Anharmonic zero-point energy of ICP

In dimensionless normal coordinates q ∈ ℝ⁴, without rotational and Coriolis terms, model ICP by H = Σωᵢ(pᵢ² + qᵢ²)/2 + V₃ + V₄ + 0.2Σqᵢ⁶, with pᵢ = −i∂ᵢ. In cm⁻¹, ω₁ = 1446 (C–P stretch), ω₂ = 381 (C–I stretch), ω₃ = 261 (bend) and ω₄ = 261 (bend), and

V₃ = −48q₁³ − 61q₁²q₂ + 20q₁q₂² + 82(q₁q₃² + q₁q₄²) − 12q₂³ + 31(q₂q₃² + q₂q₄²),
V₄ = 3.4q₁⁴ + 3.3q₁²q₂² − 19(q₁²q₃² + q₁²q₄²) + 0.5q₂⁴ − 2.7(q₂²q₃² + q₂²q₄²) + 3.6(q₃⁴ + q₄⁴) + 7.2q₃²q₄².

These are the leading terms, rounded, of a fit to B3LYP/def2-TZVPP gradients, and the sextic wall is added by hand. Bound the lowest eigenvalue E. All claims are about this model, not about experiment.

Bounds, including any figure marked "at least", are rounded outwards (lower ones down, upper ones up), and the threshold for t is rounded up. Widths and percentages come from the printed numbers.

The wall is needed. Without it, the potential along q = t(−1, 0, 1, 0) is 853.5t² − 34t³ − 12t⁴, negative beyond t = 7.14, so a wave packet moved out there has arbitrarily low energy.

The harmonic ground state has energy 1174.5, plus ¾(3.4 + 0.5 + 7.2) + ¼(3.3 − 38 − 5.4 + 7.2) = 0.1 from V₄ and 1.5 from the wall. So E ≤ 1176.1. At second order, V₃'s mean slopes lower this by 20²/2892 + 17.5²/762 = 0.540, and its three-quantum states by 3.063 (0.854 from q₁q₃²). The result, 1172.497, is no bound.

For polynomials Wᵢ(q), ‖(∂ᵢ + Wᵢ)ψ‖² ≥ 0 says that pᵢ² ≥ ∂ᵢWᵢ − Wᵢ². So E ≥ L if the potential plus Σωᵢ(∂ᵢWᵢ − Wᵢ²)/2 − L is a sum of squares. A semidefinite program finds W and Gram matrices of sizes 16, 8, 8 and 3, which are then made exact and checked. The slack is the distance from L to the best upper bound, 1172.375, relative to the 3.73 by which the harmonic state lies above that.

terms in Wᵢ | coefficients | L | slack | time
linear | 8 | 628.8 | 14600% | 200 ms
linear, and qᵢ², qᵢ³ | 14 | 1025.4 | 3940% | 100 ms
any quadratic (without qᵢ³) | 22 | 1022.0 | 4030% | 200 ms
cubic in qᵢ and one other mode | 42 | 1171.46 | 25% | 100 ms
any cubic | 48 | 1171.53 | 23% | 200 ms

Ritz's method gives E ≤ 1175.50 with up to 2 quanta (15 states), 1172.398 with up to 4 quanta (70 states), 1172.379 with up to 6 quanta (210 states) and 1172.375 with up to 14 quanta (3060 states).

The last certificate's largest terms are

W₁ ≈ 0.9978q₁ − 0.0405q₁q₂ + 0.0397q₃² + 0.0397q₄² − 0.033q₁²
W₂ ≈ 1.0052q₂ − 0.0651 + 0.0379q₃² + 0.0379q₄² − 0.0311q₂²
W₃ ≈ 0.995q₃ + 0.0978q₁q₃ + 0.0621q₂q₃ − 0.0226q₁²q₃ + 0.0102q₃³
W₄ ≈ 0.995q₄ + 0.0978q₁q₄ + 0.0621q₂q₄ − 0.0226q₁²q₄ + 0.0102q₄³

To first order, 82q₁q₃² calls for 2·82/1968 = 0.083 as the coefficient of q₁q₃ in W₃; the optimum has 0.098. The dual program is a relaxation: it minimizes the energy over moments of q that obey just these inequalities. The next table gives the fall in L when one Wᵢ alone is kept linear, and uncertified moments for linear W / cubic W / the best Ritz state.

mode | loss | ⟨q⟩ | ⟨q²⟩ | ⟨q⁴⟩
1 (1446) | 270 | −0.158 / −0.015 / −0.015 | 1.024 / 0.507 / 0.506 | 25.06 / 0.79 / 0.77
2 (381) | 9.5 | −0.002 / 0.046 / 0.046 | 0.604 / 0.507 / 0.505 | 8.66 / 0.77 / 0.77
3 (261) | 0.97 | 0 | 1.131 / 0.502 / 0.499 | 29.66 / 0.79 / 0.74
4 (261) | 0.97 | 0 | 1.131 / 0.502 / 0.499 | 29.66 / 0.79 / 0.74

Of the first row's slack, the second row (one-mode terms) removes 73%, and the fourth (those and pairs of modes) 99.83%. For this model of ICP, 1171.53 ≤ E ≤ 1172.375, a width of 0.072% of E. The harmonic value 1174.5 is too high by at least 2.1, and the second-order one is too high by at least 0.12. With the wall raised from 0.2, the same methods give [1173.4, 1175.4] (width 2.0) at 0.6 and [1179.5, 1184.6] (width 5.1) at 2.

Gaps and ratios use the printed bounds unless stated. Intermediate decimals and uncertified values are each rounded from full precision. The final lower bound is the row 'any cubic', and needs its whole certificate, not just the terms printed.